Free energy of a three-state model with exclusions on the square lattice

Each site of the infinite square lattice is in one of the states a, b, c. Nearest neighbours may not form the pair bc, in either order. The states have activities (1, 2, 3). Bound κ = lim Z^(1/N), where Z sums these weights on a rectangle of N sites with free boundaries. The free energy per site is −kT ln κ.

Bounds are rounded outwards (lower ones down, upper ones up). Gaps and percentages come from the printed numbers.

Let λₙ and μₙ be the growth factors of Z per row on an open strip and on a cylinder, with rows of n sites. Building Z column by column instead uses a matrix S that is symmetric, because the weights are mirror symmetric. Rayleigh's principle for S, with half of a strip as trial vector, gives κ^(n−m) ≥ λₙ/λₘ for odd m < n, and tr Sⁿ gives κⁿ ≤ μₙ for even n (Calkin–Wilf).

Each growth factor is the top eigenvalue of a transfer matrix T. Rows equivalent under spatial symmetry form one class. Entry (i, j) sums the weights of all rows of class j that can follow one of class i. Rows that are forbidden, or that nothing can follow, are left out.

Strip of 1, on a, b, c: T = [1 2 3; 1 2 0; 1 0 3] has the characteristic factor x³ − 6x² + 6x + 6, so λ₁ ≈ 4.2618.
Strip of 2, on aa, ab, ac, bb, cc: T = [1 4 6 4 9; 1 4 3 4 0; 1 2 6 0 9; 1 4 0 4 0; 1 0 6 0 9] maps (31, 11, 28, 6, 27) to (510, 183, 464, 99, 442), so 442/27 ≤ λ₂ ≤ 183/11. Numerically, λ₂ ≈ 16.462. Closing it changes nothing, so μ₂ = λ₂.
Strip of 3, on aaa, aab, aac, aba, abb, aca, acc, bab, bac, bbb, cac, ccc: T = [1 4 6 2 8 3 18 4 12 8 9 27; 1 4 3 2 8 3 9 4 6 8 0 0; 1 2 6 2 4 3 18 0 6 0 9 27; 1 4 6 2 8 0 0 4 12 8 9 0; 1 4 3 2 8 0 0 4 6 8 0 0; 1 4 6 0 0 3 18 4 12 0 9 27; 1 2 6 0 0 3 18 0 6 0 9 27; 1 4 0 2 8 3 0 4 0 8 0 0; 1 2 3 2 4 3 9 0 6 0 0 0; 1 4 0 2 8 0 0 4 0 8 0 0; 1 0 6 2 0 3 18 0 0 0 9 27; 1 0 6 0 0 3 18 0 0 0 9 27] maps (46, 15, 43, 16, 7, 44, 42, 6, 13, 4, 41, 41) to (3028, 967, 2836, 1033, 457, 2908, 2776, 382, 853, 250, 2700, 2668), so 250/4 ≤ λ₃ ≤ 2776/42. Numerically, λ₃ ≈ 65.609.
Cylinder of 3, on aaa, aab, aac, abb, acc, bbb, ccc: T = [1 6 9 12 27 8 27; 1 6 6 12 9 8 0; 1 4 9 4 27 0 27; 1 6 3 12 0 8 0; 1 2 9 0 27 0 27; 1 6 0 12 0 8 0; 1 0 9 0 27 0 27] maps (67, 20, 65, 8, 64, 5, 63) to (4337, 1289, 4193, 518, 4121, 323, 4081), so 4121/64 ≤ μ₃ ≤ 4081/63. Numerically, μ₃ ≈ 64.573.
Cylinder of 4, on aaaa, aaab, aaac, aabb, aacc, abab, abac, abbb, acac, accc, bbbb, cccc: T = [1 8 12 16 36 8 24 32 18 108 16 81; 1 8 9 16 18 8 18 32 9 27 16 0; 1 6 12 8 36 4 18 8 18 108 0 81; 1 8 6 16 9 8 12 32 0 0 16 0; 1 4 12 4 36 0 12 0 18 108 0 81; 1 8 6 16 0 8 12 32 9 0 16 0; 1 6 9 8 18 4 18 8 9 27 0 0; 1 8 3 16 0 8 6 32 0 0 16 0; 1 4 12 0 36 4 12 0 18 108 0 81; 1 2 12 0 36 0 6 0 18 108 0 81; 1 8 0 16 0 8 0 32 0 0 16 0; 1 0 12 0 36 0 0 0 18 108 0 81] maps (170, 48, 167, 17, 165, 17, 46, 8, 165, 163, 5, 161) to (43961, 12485, 43113, 4337, 42541, 4337, 11913, 2075, 42541, 42101, 1298, 41729), so 4337/17 ≤ μ₄ ≤ 12485/48. Numerically, μ₄ ≈ 258.47.

Each eigenvalue lies between a Rayleigh quotient and the largest ratio (Tv)ᵢ/vᵢ of a positive vector (Collatz–Wielandt), and what follows uses those enclosures unrounded, or the exact values. The table takes the best m, and gives the least gap so far in ln κ over the estimated entropy, Δ ≈ 0.573 per site.
n | m | κ ≥ | κ ≤ | gap/Δ | time
2 | 1 | 3.8627 | 4.0574 | 8.6% | <0.01 s
3 | 1 | 3.9235 | – | 5.9% | <0.01 s
4 | 3 | 4.0047 | 4.0097 | 0.22% | <0.01 s
5 | 3 | 4.0065 | – | 0.14% | <0.01 s
6 | 5 | 4.00905 | 4.00921 | 0.0070% | 0.01 s
7 | 5 | 4.009112 | – | 0.0043% | <0.01 s
8 | 7 | 4.0091969 | 4.0092025 | 0.00024% | 0.09 s
9 | 7 | 4.0091990 | – | 0.00015% | 0.07 s
10 | 9 | 4.00920208 | 4.00920228 | 8.7×10⁻⁶% | 1 s
11 | 9 | 4.00920215 | – | 5.7×10⁻⁶% | 0.9 s
12 | 11 | 4.0092022618 | 4.0092022687 | 3.0×10⁻⁷% | 10 s

In ln κ, the row n = 4 lies 0.20% of Δ below the best lower bound and 0.022% above the best upper one, whereas the naive λ₄^(1/4) = 4.026 lies 0.73% above the upper.

Altogether 1.3885922843 ≤ ln κ ≤ 1.3885922861. Averaging each interaction independently, like Pauling, gives κ ≈ 6 × (2/3)² = 2.6667, whose logarithm lies 71% of Δ below the lower bound.